# Selected configuration interaction with a rigorous bound on everything left out: one C–H σ bond and one Ge–C σ bond of methylgermane

Methylgermane (CH₆Ge, SMILES C[GeH3]). Bond lengths in Å: C–Ge 1.96; C–H3 1.09. We keep 4 electrons in 4 localized RHF/def2-SVP orbitals, and freeze the other 40. Filled in the mean field: 1 = σ(C–H3), 2 = σ(C–Ge). Empty: 3 = σ*(C–Ge), 4 = σ*(C–H3). The exchange integrals (pq|pq) listed below are rounded up, to keep the repulsion positive.

H = Σ h_pq E_pq + ½ Σ (pq|rs) (E_pq E_rs − δ_qr E_ps), where E_pq = a†_p↑ a_q↑ + a†_p↓ a_q↓. It is defined by these rounded integrals, in units of 5 millihartree, with h_pq = h_qp and (pq|rs) = (qp|rs) = (rs|pq). Any others are zero.
h11 = −423, h22 = −383, h33 = −226, h44 = −251, h12 = −28, h13 = −8, h14 = −30, h23 = −54, h24 = −10, h34 = −8
(11|11) = 137, (11|22) = 79, (11|33) = 69, (11|44) = 126, (22|22) = 115, (22|33) = 92, (22|44) = 80, (33|33) = 83, (33|44) = 70, (44|44) = 126
(12|12) = 4, (13|13) = 3, (14|14) = 31, (23|23) = 21, (24|24) = 4, (34|34) = 4
(11|12) = 4, (11|13) = 2, (11|14) = −1, (11|23) = 21, (11|24) = 5, (11|34) = 1, (22|12) = 4, (22|13) = 4, (22|14) = 17, (22|23) = 15, (22|24) = 1, (33|12) = 3, (33|13) = 3, (33|14) = 15, (33|23) = 10, (44|12) = 2, (44|13) = 1, (44|14) = −2, (44|23) = 22, (44|24) = 3
(12|13) = 3, (12|14) = 1, (12|23) = 1, (12|24) = 3, (12|34) = 3, (13|14) = 1, (13|24) = 2, (13|34) = 3, (14|23) = 9, (14|24) = −1, (14|34) = −1, (24|34) = 3

Proved bounds are rounded outwards, and the gaps between them come from the printed numbers. Means, estimates and other approximate numbers below are rounded one at a time, so a list of them can miss its exact total in the last digit, and one that shows as zero may just be small.

Let E be the lowest energy of 4 electrons with total spin 0. Diagonalizing H among a few configurations gives an upper bound, and second-order perturbation theory estimates what the others add. The aim is to turn that estimate into a lower bound, without using any matrix element between two of the others. Write n1 = E_11, T12 = E_12 + E_21 and so on.

## A cheap bound that depends only on the occupations

Let δn = n − (2, 2, 0, 0), and let X_pq be δn_p for p = q and T_pq for p < q. Let W = ½ Σ (pq|rs) X_pq X_rs, summed over p ≤ q and r ≤ s. Then H − W is a one-electron operator, which is h plus the mean field's Hartree potential, less its Hartree energy and the self-interaction ½ Σ (pr|rq) E_pq:
H − W = −1111 − 78.5 δn1 − 67 δn2 + 40.5 δn3 + 78.5 δn4 − 15.5 T12 + 1.5 T13 + 0.5 T14 + 2.5 T23 − 0.5 T24 − 6.5 T34
Completing the square on each T in W leaves a screened repulsion between the δn alone. Rounded, with its diagonal lowered until an exact Cholesky factorization shows that W − W′ is a sum of squares, it is
W′ = 38 δn1² + 32.5 δn2² + 30 δn3² + 33 δn4² + 38 δn1 δn2 + 47 δn1 δn3 + 68 δn1 δn4 + 61 δn2 δn3 + 39 δn2 δn4 + 49 δn3 δn4
Squaring a_p ± a_q and its adjoint shows that ±T_pq is at most n_p + n_q, at most 4 − n_p − n_q, and so at most 2. Bound each T in H − W by the first of these if the mean field puts fewer than two electrons in p and q, by the second if it puts more, and otherwise by 2. Then H ≥ M, where
M = −1121 − 63 δn1 − 51.5 δn2 + 34 δn3 + 72 δn4 + W′

From here on, write the occupations in a row, and measure energies from that of the mean-field determinant 2200, which is −1052. M is −69 there, so it is a poor bound by itself. But it is positive for most occupations, and only one of the 19 ways to occupy the orbitals with this spin has M ≤ 0:
2200: −69

## Completing the square on the coupling

Let P project on some chosen occupations, with all their spin couplings, and Q on the rest. Take an energy L below the M of all the rest, and let D = Q (M − L) Q and C = Q H P. Then
H − L = (D + C)† D⁻¹ (D + C) + Q (H − M) Q + [P (H − L) P − C† D⁻¹ C].
The first two terms are nonnegative, so E ≥ L whenever the small matrix in brackets is. That matrix is second-order perturbation theory, with M in its denominators in place of the true energies. In each round below, the matrix in brackets was checked to be positive in exact arithmetic, and the upper bound, which is the lowest eigenvalue of PHP rounded up, was checked too. We stop if the two bounds differ by less than 1 millihartree plus 12% of the upper bound's size. Start with P as the occupations just listed.

## Round 1

P has one state. The upper bound is 0.00, and the highest L that works is −9.82. The lowest eigenvector x of the matrix in brackets has its main weights of about 1.00 on 2200.
For the main occupations outside P, the table shows the length v of the part of Hx that has them, the mean energy H̄ of that part, and how much it lowers the energy of x in perturbation theory and in the bound. The table has up to ten of them, those for which its last column is largest.

| occupations | v | H̄ | M | v²/(H̄ − L) | v²/(M − L) |
| --- | --- | --- | --- | --- | --- |
| 2020 | 21.00 | 244.0 | 108 | 1.74 | 3.74 |
| 2002 | 4.00 | 409.0 | 284 | 0.04 | 0.05 |
| 1210 | 1.41 | 141.0 | 49 | 0.01 | 0.03 |
| 1111 | 16.37 | 325.9 | 157 | 0.80 | 1.61 |
| 1102 | 1.41 | 330.0 | 216 | 0.01 | 0.01 |
| 0220 | 3.00 | 358.0 | 209 | 0.02 | 0.04 |
| 0211 | 1.41 | 317.0 | 197 | 0.01 | 0.01 |
| 0202 | 31.00 | 337.0 | 213 | 2.77 | 4.31 |

Summed over everything outside P, with unrounded values, the energy of x is lowered by about 5.39 in perturbation theory and by 9.81 in the bound.
In the table, the difference is largest for 2020, 1111 and 0202, so move those into P.

## Round 2

P has five states. The upper bound is −5.19, and the highest L that works is −5.50. The lowest eigenvector x of the matrix in brackets has its main weights of about 0.98 on 2200.

Summed over everything outside P, with unrounded values, the energy of x is lowered by about 0.17 in perturbation theory and by 0.31 in the bound.
The two bounds are now close, so stop here.

## Result

So −1057.50 ≤ E ≤ −1057.19 is proved for this Hamiltonian. The window is 0.31 wide (about 1.6 millihartree), against the 5.19 by which the upper bound lies below the mean-field determinant. Diagonalizing in floating point gives E ≈ −1057.36, which isn't part of the proof.

# The same method for one C–H σ bond and one Ge–C σ bond of methylgermane with its C–Ge bond stretched to 2.75 Å

Methylgermane (CH₆Ge, SMILES C[GeH3]), with its C–Ge bond stretched from 1.96 to 2.75 Å. Bond lengths in Å: C–H3 1.09. We keep 4 electrons in 4 localized RHF/def2-SVP orbitals, and freeze the other 40. Filled in the mean field: 1 = σ(C–H3), 2 = σ(C–Ge). Empty: 3 = σ*(C–Ge), 4 = σ*(C–H3). The exchange integrals (pq|pq) listed below are rounded up, to keep the repulsion positive.

H = Σ h_pq E_pq + ½ Σ (pq|rs) (E_pq E_rs − δ_qr E_ps), where E_pq = a†_p↑ a_q↑ + a†_p↓ a_q↓. It is defined by these rounded integrals, in units of 5 millihartree, with h_pq = h_qp and (pq|rs) = (qp|rs) = (rs|pq). Any others are zero.
h11 = −404, h22 = −294, h33 = −236, h44 = −229, h12 = −16, h13 = −5, h14 = −23, h23 = −58, h24 = −8, h34 = −8
(11|11) = 139, (11|22) = 68, (11|33) = 67, (11|44) = 126, (22|22) = 85, (22|33) = 78, (22|44) = 68, (33|33) = 78, (33|44) = 67, (44|44) = 126
(12|12) = 4, (13|13) = 4, (14|14) = 31, (23|23) = 24, (24|24) = 3, (34|34) = 4
(11|12) = 1, (11|13) = −1, (11|23) = 25, (11|24) = 5, (11|34) = 1, (22|12) = 4, (22|13) = 4, (22|14) = 13, (22|23) = 10, (22|24) = 1, (22|34) = 1, (33|12) = 3, (33|13) = 3, (33|14) = 14, (33|23) = 10, (44|13) = −1, (44|14) = −1, (44|23) = 26, (44|24) = 4
(12|13) = 3, (12|14) = 2, (12|23) = 2, (12|24) = 2, (12|34) = 2, (13|14) = 2, (13|24) = 2, (13|34) = 3, (14|23) = 9, (14|24) = −2, (14|34) = −1, (23|24) = 1, (24|34) = 3

Let E be the lowest energy of 4 electrons with total spin 0.

## A cheap bound that depends only on the occupations

Let δn = n − (2, 2, 0, 0), and let X_pq be δn_p for p = q and T_pq for p < q. Let W = ½ Σ (pq|rs) X_pq X_rs, summed over p ≤ q and r ≤ s. Then H − W is a one-electron operator, which is h plus the mean field's Hartree potential, less its Hartree energy and the self-interaction ½ Σ (pr|rq) E_pq:
H − W = −970 − 79 δn1 − 46 δn2 − δn3 + 77 δn4 − 7.5 T12 − 0.5 T13 + T14 − T23 + 0.5 T24 − 5.5 T34
Completing the square on each T in W leaves a screened repulsion between the δn alone. Rounded, with its diagonal lowered until an exact Cholesky factorization shows that W − W′ is a sum of squares, it is
W′ = 44 δn1² + 36 δn2² + 33 δn3² + 34.5 δn4² + 58 δn1 δn2 + 58 δn1 δn3 + 74 δn1 δn4 + 67 δn2 δn3 + 57 δn2 δn4 + 57 δn3 δn4
Squaring a_p ± a_q and its adjoint shows that ±T_pq is at most n_p + n_q, at most 4 − n_p − n_q, and so at most 2. Bound each T in H − W by the first of these if the mean field puts fewer than two electrons in p and q, by the second if it puts more, and otherwise by 2. Then H ≥ M, where
M = −976 − 71.5 δn1 − 38.5 δn2 − 6.5 δn3 + 71.5 δn4 + W′

From here on, write the occupations in a row, and measure energies from that of the mean-field determinant 2200, which is −908. M is −68 there, so it is a poor bound by itself. But it is positive for most occupations, and only two of the 19 ways to occupy the orbitals with this spin have M ≤ 0:
2200: −68, 2110: −34

## Completing the square on the coupling

In each round below, the matrix in brackets was checked to be positive in exact arithmetic, and the upper bound, which is the lowest eigenvalue of PHP rounded up, was checked too. Start with P as the occupations just listed.

## Round 1

P has two states. The upper bound is −0.02, and the highest L that works is −25.45. The lowest eigenvector x of the matrix in brackets has its main weights of about 1.00 on 2200.

| occupations | v | H̄ | M | v²/(H̄ − L) | v²/(M − L) |
| --- | --- | --- | --- | --- | --- |
| 2101 | 1.37 | 140.0 | 55.5 | 0.01 | 0.02 |
| 2020 | 23.99 | 105.0 | 4 | 4.41 | 19.54 |
| 2011 | 1.41 | 196.0 | 94.5 | 0.01 | 0.02 |
| 2002 | 3.03 | 349.0 | 206 | 0.02 | 0.04 |
| 1201 | 1.52 | 194.0 | 79.5 | 0.01 | 0.02 |
| 1111 | 16.39 | 262.6 | 113.5 | 0.93 | 1.93 |
| 1102 | 2.83 | 304.0 | 199 | 0.02 | 0.04 |
| 0220 | 3.97 | 275.0 | 138 | 0.05 | 0.10 |
| 0211 | 2.82 | 276.0 | 176.5 | 0.03 | 0.04 |
| 0202 | 31.00 | 339.0 | 236 | 2.64 | 3.68 |

Summed over everything outside P, with unrounded values, the energy of x is lowered by about 8.14 in perturbation theory and by 25.42 in the bound.
In the table, the difference is largest for 2020, so move that into P.

## Round 2

P has three states. The upper bound is −5.24, and the highest L that works is −10.96. The lowest eigenvector x of the matrix in brackets has its main weights of about 0.96 on 2200 and 0.04 on 2020.

| occupations | v | H̄ | M | v²/(H̄ − L) | v²/(M − L) |
| --- | --- | --- | --- | --- | --- |
| 2101 | 1.25 | 140.0 | 55.5 | 0.01 | 0.02 |
| 2011 | 3.68 | 196.0 | 94.5 | 0.07 | 0.13 |
| 1201 | 1.75 | 194.0 | 79.5 | 0.01 | 0.03 |
| 1120 | 2.65 | 150.0 | 49 | 0.04 | 0.12 |
| 1111 | 13.13 | 257.7 | 113.5 | 0.64 | 1.39 |
| 1102 | 2.79 | 304.0 | 199 | 0.02 | 0.04 |
| 0220 | 3.01 | 275.0 | 138 | 0.03 | 0.06 |
| 0211 | 2.72 | 276.0 | 176.5 | 0.03 | 0.04 |
| 0202 | 30.35 | 339.0 | 236 | 2.63 | 3.73 |
| 0022 | 6.29 | 442.0 | 308 | 0.09 | 0.12 |

Summed over everything outside P, with unrounded values, the energy of x is lowered by about 3.60 in perturbation theory and by 5.73 in the bound.
In the table, the difference is largest for 1111 and 0202, so move those into P.

## Round 3

P has six states. The upper bound is −8.43, and the highest L that works is −9.20. The lowest eigenvector x of the matrix in brackets has its main weights of about 0.94 on 2200 and 0.05 on 2020.

Summed over everything outside P, with unrounded values, the energy of x is lowered by about 0.45 in perturbation theory and by 0.79 in the bound.
The two bounds are now close, so stop here.

## Result

So −917.20 ≤ E ≤ −916.43 is proved for this Hamiltonian. The window is 0.77 wide (about 3.9 millihartree), against the 8.43 by which the upper bound lies below the mean-field determinant. Diagonalizing in floating point gives E ≈ −916.85, which isn't part of the proof.

# The same method for one C–H σ bond and one Ge–C σ bond of methylgermane with its C–Ge bond stretched to 3.95 Å

Methylgermane (CH₆Ge, SMILES C[GeH3]), with its C–Ge bond stretched from 1.96 to 3.95 Å. Bond lengths in Å: C–H3 1.09. We keep 4 electrons in 4 localized RHF/def2-SVP orbitals, and freeze the other 40. Filled in the mean field: 1 = σ(C–H3), 2 = σ(C–Ge). Empty: 3 = σ*(C–Ge), 4 = σ*(C–H3). The exchange integrals (pq|pq) listed below are rounded up, to keep the repulsion positive.

H = Σ h_pq E_pq + ½ Σ (pq|rs) (E_pq E_rs − δ_qr E_ps), where E_pq = a†_p↑ a_q↑ + a†_p↓ a_q↓. It is defined by these rounded integrals, in millihartree, with h_pq = h_qp and (pq|rs) = (qp|rs) = (rs|pq). Any others are zero.
h11 = −1950, h22 = −1171, h33 = −1118, h44 = −1065, h12 = −24, h13 = −11, h14 = −95, h23 = −321, h24 = −38, h34 = −35
(11|11) = 700, (11|22) = 294, (11|33) = 314, (11|44) = 633, (22|22) = 326, (22|33) = 324, (22|44) = 289, (33|33) = 343, (33|44) = 312, (44|44) = 627
(12|12) = 17, (13|13) = 20, (14|14) = 151, (23|23) = 140, (24|24) = 13, (34|34) = 17
(11|12) = −8, (11|13) = −9, (11|14) = 5, (11|23) = 150, (11|24) = 27, (11|34) = 3, (22|12) = 14, (22|13) = 13, (22|14) = 49, (22|23) = 38, (22|34) = 1, (33|12) = 12, (33|13) = 11, (33|14) = 65, (33|23) = 49, (33|24) = −1, (33|34) = −2, (44|12) = −9, (44|13) = −9, (44|14) = −8, (44|23) = 148, (44|24) = 22, (44|34) = −2
(12|13) = 18, (12|14) = 15, (12|23) = 7, (12|24) = 8, (12|34) = 11, (13|14) = 9, (13|23) = 4, (13|24) = 10, (13|34) = 14, (14|23) = 45, (14|24) = −11, (14|34) = −8, (23|24) = 4, (23|34) = −5, (24|34) = 13

Let E be the lowest energy of 4 electrons with total spin 0.

## A cheap bound that depends only on the occupations

Let δn = n − (2, 2, 0, 0), and let X_pq be δn_p for p = q and T_pq for p < q. Let W = ½ Σ (pq|rs) X_pq X_rs, summed over p ≤ q and r ≤ s. Then H − W is a one-electron operator, which is h plus the mean field's Hartree potential, less its Hartree energy and the self-interaction ½ Σ (pr|rq) E_pq:
H − W = −4398 − 406 δn1 − 179 δn2 − 102 δn3 + 375 δn4 − 11.5 T12 − 3.5 T13 + 3.5 T14 − 4 T23 − 31.5 T34
Completing the square on each T in W leaves a screened repulsion between the δn alone. Rounded, with its diagonal lowered until an exact Cholesky factorization shows that W − W′ is a sum of squares, it is
W′ = 195.5 δn1² + 148.5 δn2² + 146 δn3² + 165.5 δn4² + 278 δn1 δn2 + 271 δn1 δn3 + 339 δn1 δn4 + 290 δn2 δn3 + 271 δn2 δn4 + 264 δn3 δn4
Squaring a_p ± a_q and its adjoint shows that ±T_pq is at most n_p + n_q, at most 4 − n_p − n_q, and so at most 2. Bound each T in H − W by the first of these if the mean field puts fewer than two electrons in p and q, by the second if it puts more, and otherwise by 2. Then H ≥ M, where
M = −4420 − 394.5 δn1 − 167.5 δn2 − 133.5 δn3 + 343.5 δn4 + W′

From here on, write the occupations in a row, and measure energies from that of the mean-field determinant 2200, which is −4074. M is −346 there, so it is a poor bound by itself. But it is positive for most occupations, and only four of the 19 ways to occupy the orbitals with this spin have M ≤ 0:
2200: −346, 2110: −307.5, 2020: −260, 1210: −14.5

## Completing the square on the coupling

In each round below, the matrix in brackets was checked to be positive in exact arithmetic, and the upper bound, which is the lowest eigenvalue of PHP rounded up, was checked too. Start with P as the occupations just listed.

## Round 1

P has four states. The upper bound is −72.9, and the highest L that works is −97.3. The lowest eigenvector x of the matrix in brackets has its main weights of about 0.79 on 2200 and 0.21 on 2020.

| occupations | v | H̄ | M | v²/(H̄ − L) | v²/(M − L) |
| --- | --- | --- | --- | --- | --- |
| 2101 | 3.7 | 626 | 208 | 0.0 | 0.0 |
| 2011 | 30.8 | 743 | 246.5 | 1.1 | 2.8 |
| 1111 | 43.2 | 1028 | 452.5 | 1.7 | 3.4 |
| 1102 | 14.1 | 1441 | 967 | 0.1 | 0.2 |
| 1021 | 15.1 | 1165 | 500 | 0.2 | 0.4 |
| 0220 | 9.3 | 1181 | 458 | 0.1 | 0.2 |
| 0211 | 10.4 | 1277 | 790.5 | 0.1 | 0.1 |
| 0202 | 134.4 | 1685 | 1218 | 10.1 | 13.7 |
| 0121 | 9.7 | 1362 | 838 | 0.1 | 0.1 |
| 0022 | 68.9 | 1892 | 1304 | 2.4 | 3.4 |

Summed over everything outside P, with unrounded values, the energy of x is lowered by about 15.9 in perturbation theory and by 24.4 in the bound.
In the table, the difference is largest for 2011, 1111, 0202 and 0022, so move those into P.

## Round 2

P has nine states. The upper bound is −89.0, and the highest L that works is −90.4. The lowest eigenvector x of the matrix in brackets has its main weights of about 0.78 on 2200 and 0.21 on 2020.

Summed over everything outside P, with unrounded values, the energy of x is lowered by about 0.7 in perturbation theory and by 1.3 in the bound.
The two bounds are now close, so stop here.

## Result

So −4164.4 ≤ E ≤ −4163.0 is proved for this Hamiltonian. The window is 1.4 millihartree wide, against the 89 by which the upper bound lies below the mean-field determinant. Diagonalizing in floating point gives E ≈ −4163.8, which isn't part of the proof.

# The same method for one C=N bond of the cation [CH2+]N=N

The cation CH₃N₂⁺ (SMILES [CH2+]N=N, with its heavy atoms numbered from the left). Bond lengths in Å: C–N2 1.22. We keep 4 electrons in 4 localized RHF/6-31G orbitals, and freeze the other 18. Filled in the mean field: 1 = σ(C–N2), 2 = π(C–N2). Empty: 3 = π*(C–N2), 4 = σ*(C–N2). The exchange integrals (pq|pq) listed below are rounded up, to keep the repulsion positive.

H = Σ h_pq E_pq + ½ Σ (pq|rs) (E_pq E_rs − δ_qr E_ps), where E_pq = a†_p↑ a_q↑ + a†_p↓ a_q↓. It is defined by these rounded integrals, in units of 5 millihartree, with h_pq = h_qp and (pq|rs) = (qp|rs) = (rs|pq). Any others are zero.
h11 = −689, h22 = −505, h33 = −397, h44 = −358, h12 = 1, h13 = −2, h14 = 40, h23 = 41, h24 = 2, h34 = −2
(11|11) = 169, (11|22) = 121, (11|33) = 109, (11|44) = 148, (22|22) = 111, (22|33) = 101, (22|44) = 112, (33|33) = 104, (33|44) = 111, (44|44) = 144
(12|12) = 16, (13|13) = 6, (14|14) = 32, (23|23) = 30, (24|24) = 7, (34|34) = 9
(11|12) = −1, (11|13) = 1, (11|14) = −16, (11|23) = −14, (11|24) = −1, (22|12) = 1, (22|13) = −1, (22|14) = −13, (22|23) = −17, (22|24) = −1, (33|12) = −1, (33|14) = −1, (33|23) = −1, (33|24) = −1, (44|12) = −1, (44|13) = 1, (44|14) = −5, (44|23) = −4, (44|24) = −1
(12|13) = −3, (12|14) = −1, (12|23) = −2, (12|24) = −2, (12|34) = 10, (13|24) = 6, (14|23) = 23, (14|24) = −1, (14|34) = 1, (23|24) = −1

Let E be the lowest energy of 4 electrons with total spin 0.

## A cheap bound that depends only on the occupations

Let δn = n − (2, 2, 0, 0), and let X_pq be δn_p for p = q and T_pq for p < q. Let W = ½ Σ (pq|rs) X_pq X_rs, summed over p ≤ q and r ≤ s. Then H − W is a one-electron operator, which is h plus the mean field's Hartree potential, less its Hartree energy and the self-interaction ½ Σ (pr|rq) E_pq:
H − W = −1731 − 220.5 δn1 − 123 δn2 − 51.5 δn3 + 66 δn4 + 1.5 T12 − 2 T13 − 6.5 T14 − 10.5 T23 − 0.5 T24 − 1.5 T34
Completing the square on each T in W leaves a screened repulsion between the δn alone. Rounded, with its diagonal lowered until an exact Cholesky factorization shows that W − W′ is a sum of squares, it is
W′ = 76 δn1² + 50 δn2² + 51 δn3² + 68.5 δn4² + 112 δn1 δn2 + 106 δn1 δn3 + 139 δn1 δn4 + 100 δn2 δn3 + 109 δn2 δn4 + 109 δn3 δn4
Squaring a_p ± a_q and its adjoint shows that ±T_pq is at most n_p + n_q, at most 4 − n_p − n_q, and so at most 2. Bound each T in H − W by the first of these if the mean field puts fewer than two electrons in p and q, by the second if it puts more, and otherwise by 2. Then H ≥ M, where
M = −1770 − 219 δn1 − 121.5 δn2 − 53 δn3 + 64.5 δn4 + W′

From here on, write the occupations in a row, and measure energies from that of the mean-field determinant 2200, which is −1656. M is −114 there, so it is a poor bound by itself. But it is positive for most occupations, and only two of the 19 ways to occupy the orbitals with this spin have M ≤ 0:
2200: −114, 2110: −44.5

## Completing the square on the coupling

In each round below, the matrix in brackets was checked to be positive in exact arithmetic, and the upper bound, which is the lowest eigenvalue of PHP rounded up, was checked too. Start with P as the occupations just listed.

## Round 1

P has two states. The upper bound is −0.01, and the highest L that works is −27.15. The lowest eigenvector x of the matrix in brackets has its main weights of about 0.98 on 2200 and 0.02 on 2110.

| occupations | v | H̄ | M | v²/(H̄ − L) | v²/(M − L) |
| --- | --- | --- | --- | --- | --- |
| 2020 | 32.50 | 181.0 | 27 | 5.07 | 19.51 |
| 2011 | 1.40 | 288.0 | 151 | 0.01 | 0.01 |
| 2002 | 6.94 | 403.0 | 296 | 0.11 | 0.15 |
| 1210 | 1.40 | 184.0 | 73 | 0.01 | 0.02 |
| 1201 | 4.67 | 333.0 | 175 | 0.06 | 0.11 |
| 1111 | 43.01 | 451.7 | 250.5 | 3.86 | 6.66 |
| 1021 | 5.19 | 524.0 | 328 | 0.05 | 0.08 |
| 0220 | 6.50 | 411.0 | 302 | 0.10 | 0.13 |
| 0202 | 31.73 | 619.0 | 475 | 1.56 | 2.00 |
| 0112 | 4.15 | 743.0 | 556.5 | 0.02 | 0.03 |

Summed over everything outside P, with unrounded values, the energy of x is lowered by about 10.85 in perturbation theory and by 28.70 in the bound.
In the table, the difference is largest for 2020, so move that into P.

## Round 2

P has three states. The upper bound is −5.03, and the highest L that works is −12.60. The lowest eigenvector x of the matrix in brackets has its main weights of about 0.98 on 2200 and 0.02 on 2020.

| occupations | v | H̄ | M | v²/(H̄ − L) | v²/(M − L) |
| --- | --- | --- | --- | --- | --- |
| 2011 | 1.01 | 288.0 | 151 | 0.00 | 0.01 |
| 2002 | 5.67 | 403.0 | 296 | 0.08 | 0.10 |
| 1210 | 1.79 | 184.0 | 73 | 0.02 | 0.04 |
| 1201 | 1.94 | 333.0 | 175 | 0.01 | 0.02 |
| 1111 | 37.64 | 448.7 | 250.5 | 3.07 | 5.38 |
| 1021 | 2.17 | 524.0 | 328 | 0.01 | 0.01 |
| 0220 | 3.94 | 411.0 | 302 | 0.04 | 0.05 |
| 0202 | 31.64 | 619.0 | 475 | 1.59 | 2.05 |
| 0112 | 1.73 | 743.0 | 556.5 | 0.00 | 0.01 |
| 0022 | 4.45 | 820.0 | 640 | 0.02 | 0.03 |

Summed over everything outside P, with unrounded values, the energy of x is lowered by about 4.84 in perturbation theory and by 7.71 in the bound.
In the table, the difference is largest for 1111 and 0202, so move those into P.

## Round 3

P has six states. The upper bound is −9.41, and the highest L that works is −9.90. The lowest eigenvector x of the matrix in brackets has its main weights of about 0.97 on 2200 and 0.02 on 2020.

Summed over everything outside P, with unrounded values, the energy of x is lowered by about 0.34 in perturbation theory and by 0.49 in the bound.
The two bounds are now close, so stop here.

## Result

So −1665.90 ≤ E ≤ −1665.41 is proved for this Hamiltonian. The window is 0.49 wide (about 2.4 millihartree), against the 9.41 by which the upper bound lies below the mean-field determinant. Diagonalizing in floating point gives E ≈ −1665.73, which isn't part of the proof.